The transverse-field Ising model on a cuboctahedron, at Γ = 1.5

With Pauli matrices on 12 sites, H = C − Γ Σ Xᵢ and C = Σ J ZᵢZⱼ over 24 bonds:
J = −1 on the path 1–2–…–12, 1–3, 1–6, 1–7, 2–8, 2–9, 3–5, 4–9, 4–10, 5–11, 6–11, 7–12, 8–12, 10–12
Bound the lowest energy E₀.

Bounds are rounded outwards (lower ones down, upper ones up), and the values g(b) are rounded down before they are summed. Errors come from the printed bounds.

C is least, −24, in 2 configurations, such as all up. So −24 − 12×1.5 = −42 ≤ E₀ ≤ −24. Give each site half of its bonds' energy, of size at most ½Σ|J|. Xᵢ anticommutes with that, so E₀ ≥ −12×√(1.5² + 2²) ≥ −30.000.

No off-diagonal element is positive, so E₀ ≥ min Hψ/ψ over configurations, for any ψ > 0 (Barta). Take ψ = r^(C/2) with r = 0.704. If flipping site i raises C by 2bᵢ, then Hψ/ψ = Σ g(bᵢ) with g(b) = −b/2 − 1.5×0.704ᵇ, which is at least −2.369 at b = 4, −1.744 at 2, −1.5 at 0, −2.027 at −2, −4.107 at −4. The worst configuration at each value of C:
C | configurations | down spins of the worst | Hψ/ψ
−24 | 2 | {} | 12g(4) ≥ −28.428
−16 | 24 | {1} | 7g(4) + 4g(2) + g(−4) ≥ −27.666
−12 | 64 | {1,2} | 5g(4) + 4g(2) + g(0) + 2g(−2) ≥ −24.375
−8 | 396 | {2,4} | 4g(4) + 4g(2) + 2g(0) + 2g(−4) ≥ −27.666
−4 | 768 | {1,2,4} | 2g(4) + 5g(2) + g(0) + 3g(−2) + g(−4) ≥ −25.146
0 | 1432 | {2,4,6} | g(4) + 4g(2) + 4g(0) + 3g(−4) ≥ −27.666
4 | 960 | {2,4,5,7} | 3g(2) + 4g(0) + 3g(−2) + 2g(−4) ≥ −25.527
8 | 450 | {2,5,7,10} | 8g(0) + 4g(−4) ≥ −28.428
So Barta's bound is E₀ ≥ −28.428.

The eigenvector certifies −27.42011 ≤ E₀ ≤ −27.42010. It has mean X ≈ 0.39, and weight ≈ 0.64 on the 2 minima of C. Optimized Barta and Rayleigh bounds, with sizes counted after symmetry, and errors from that upper end relative to the 3.4201 that it gains below −24:
  log ψ ∝ C (1 parameter): −28.423 (29%) and −26.860 (16%)
  + ZᵢZⱼ at distance 2 (3 parameters): −27.884 (14%) and −27.283 (4.0%)
  + all ZᵢZⱼ (4 parameters): −27.772 (10%) and −27.296 (3.6%)
  + any function of each bᵢ (6 parameters, 0.1 s): −27.500 (2.3%) and −27.394 (0.76%)
Minimizing ⟨H⟩ subject only to ⟨O†O⟩ ≥ 0 needs no enumeration. It gives −27.838 (12%; 13 moments) with O spanned by 1 and single Paulis, −27.838 (12%; 27 moments) with bond ZZ too and −27.459 (1.1%; 165 moments, 0.9 s) with all bond strings.

The two simple lower bounds at other fields, each retuned:
Γ | anticommutation ≥ | r | Barta ≥ | E₀ ≤
0.25 | −24.19 | 0.43 | −24.11 | −24.09
1 | −26.84 | 0.628 | −25.87 | −25.50
3 | −43.27 | 0.831 | −41.17 | −38.80
10 | −122.38 | 0.949 | −121.33 | −120.63